Four electrons in a triple well, in one dimension

Four electrons (ħ = m = 1) move in the continuum on the whole line, in the potential v(x) = −6 exp(−(x + 3)²) − 5 exp(−x²) − 5 exp(−(x − 3)²). They have the softened Coulomb repulsion w(r) = 1/√(r² + 0.25). E is the lowest singlet, and E′ the lowest triplet.

Bounds, including those on v, orbital energies and Onsager's cost, are rounded outwards (lower ones down, upper ones up). Gaps and the percentage recovered come from the printed numbers.

Cutting the line at ±9 with Neumann conditions can only lower E, and v ≥ −0.001 outside. With one, two, three or four electrons out there, their repulsion dropped and the rest bounded as below, the energy is at least −10.859 − 0.001 = −10.860, −7.915 − 2 × 0.001 = −7.917, −4.465 − 3 × 0.001 = −4.468 or −4 × 0.001 = −0.004. So a lower bound for |x| < 9 holds on the whole line, up to −10.860.

Inside the cuts, orbitals 1 to 7 have energies of at least −4.465, −3.643, −3.601, −1.903, −1.489, −1.122, −0.251. Dropping w gives E ≥ −2 × 4.465 − 2 × 3.643 = −16.216.

Onsager: w is positive definite, so the four electrons with countercharges 1.5, 0.8 and 1 at −3, 0 and 3 have energy ≥ 0, self-terms included. In place of their repulsion, v gains 1.5w(|x + 3|) + 0.8w(|x|) + w(|x − 3|), at a cost of ½(4 + 1.5² + 0.8² + 1²)w(0) + 2w(3) + 1.5w(6) ≤ 8.797. The new levels inside the cuts give E ≥ −2 × 1.617 − 2 × 1.530 − 8.797 = −15.091, recovering 39% of w's effect (about 2.87).

A preliminary trial state gives E ≤ −13.33. Bazley's inequality w ≥ P[P(w + c)⁻¹P]⁻¹P − c holds for any projection P and shift c > 0. If P keeps the orbital products with energy under the cutoff −13.33 + 6c, all others stay at or above −13.33, and a finite matrix gives the bound. Projected singly, the pairs in the orbitals (1,1,2,2), even or odd under exchange, would trade means for harmonic means:
pair | number | ⟨w⟩ | 1/⟨1/(w + 0.05)⟩ − 0.05
(1,1) even | 1 | 1.486 | 1.348
(1,2) odd | 3 | 0.280 − 0.001 ≈ 0.279 | 0.247
(1,2) even | 1 | 0.280 + 0.001 ≈ 0.281 | 0.247
(2,2) even | 1 | 0.930 | 0.571
First order is about −16.216 + 1.486 + 3 × 0.279 + 0.281 + 0.930 ≈ −12.682. The cutoff −13.03 keeps 20 singlets and gives −13.457. The best trial state's main configurations in the first eight orbitals have these uncertified weights.
orbitals | energy | in that matrix's lowest state | in the best trial state
(1,1,2,2) | −2 × 4.465 − 2 × 3.643 = −16.216 | 0.5112 | 0.5041
(1,1,3,3) | −2 × 4.465 − 2 × 3.601 = −16.132 | 0.4115 | 0.4139
(1,1,2,3) | −2 × 4.465 − 3.643 − 3.601 = −16.174 | 0.0743 | 0.0724
(1,2,2,7) | −4.465 − 2 × 3.643 − 0.251 = −12.002 | left out | 0.0010
(2,2,4,4) | −2 × 3.643 − 2 × 1.903 = −11.092 | left out | 0.0008
(1,3,3,7) | −4.465 − 2 × 3.601 − 0.251 = −11.918 | left out | 0.0008
(1,1,2,6) | −2 × 4.465 − 3.643 − 1.122 = −13.695 | 0.0007 | 0.0007
all others | – | 0.0023 | 0.0063

Rayleigh–Ritz with walls at ±9 gives upper bounds, and gaps are relative to w's effect, 2.87.
c | cutoff | Neumann states | lower | upper | gap | time
0.05 | −13.03 | 20 | −13.46 | −13.31 | 5.2% | 60 ms
0.3 | −11.53 | 64 | −13.412 | −13.327 | 3.0% | 90 ms
0.7 | −9.13 | 247 | −13.368 | −13.342 | 0.91% | 0.22 s
1 | −7.33 | 600 | −13.360 | −13.344 | 0.56% | 0.49 s
So −13.360 ≤ E ≤ −13.344. The trial state has ⟨Σw⟩ ≈ 2.79 and largest natural occupations 1.995, 1.094, 0.906, 0.005, with 2.00, 1.00 and 1.00 electrons nearest to x = −3, 0 and 3.

The same method encloses the other states.
state | bound without w (inside the cuts) | main orbitals and weight | lower | upper | minus E
lowest triplet | −16.174 | (1,1,2,3), 99% | −13.358 | −13.342 | [−0.014, 0.018]
lowest quintet | −13.612 | (1,2,3,4), 98% | −11.2741 | −11.2698 | [2.0699, 2.0902]

Other repulsions give:
w | E | E′ − E (≥ 0 by Lieb–Mattis)
0.1/√(r² + 0.25) | [−15.90041, −15.89980] | [0.01357, 0.01475]
0.25/√(r² + 0.25) | [−15.4673, −15.4643] | [0.0037, 0.0097]
0.5/√(r² + 0.25) | [−14.7592, −14.7512] | [0, 0.0115]
1.5/√(r² + 0.25) | [−11.987, −11.957] | [0, 0.031]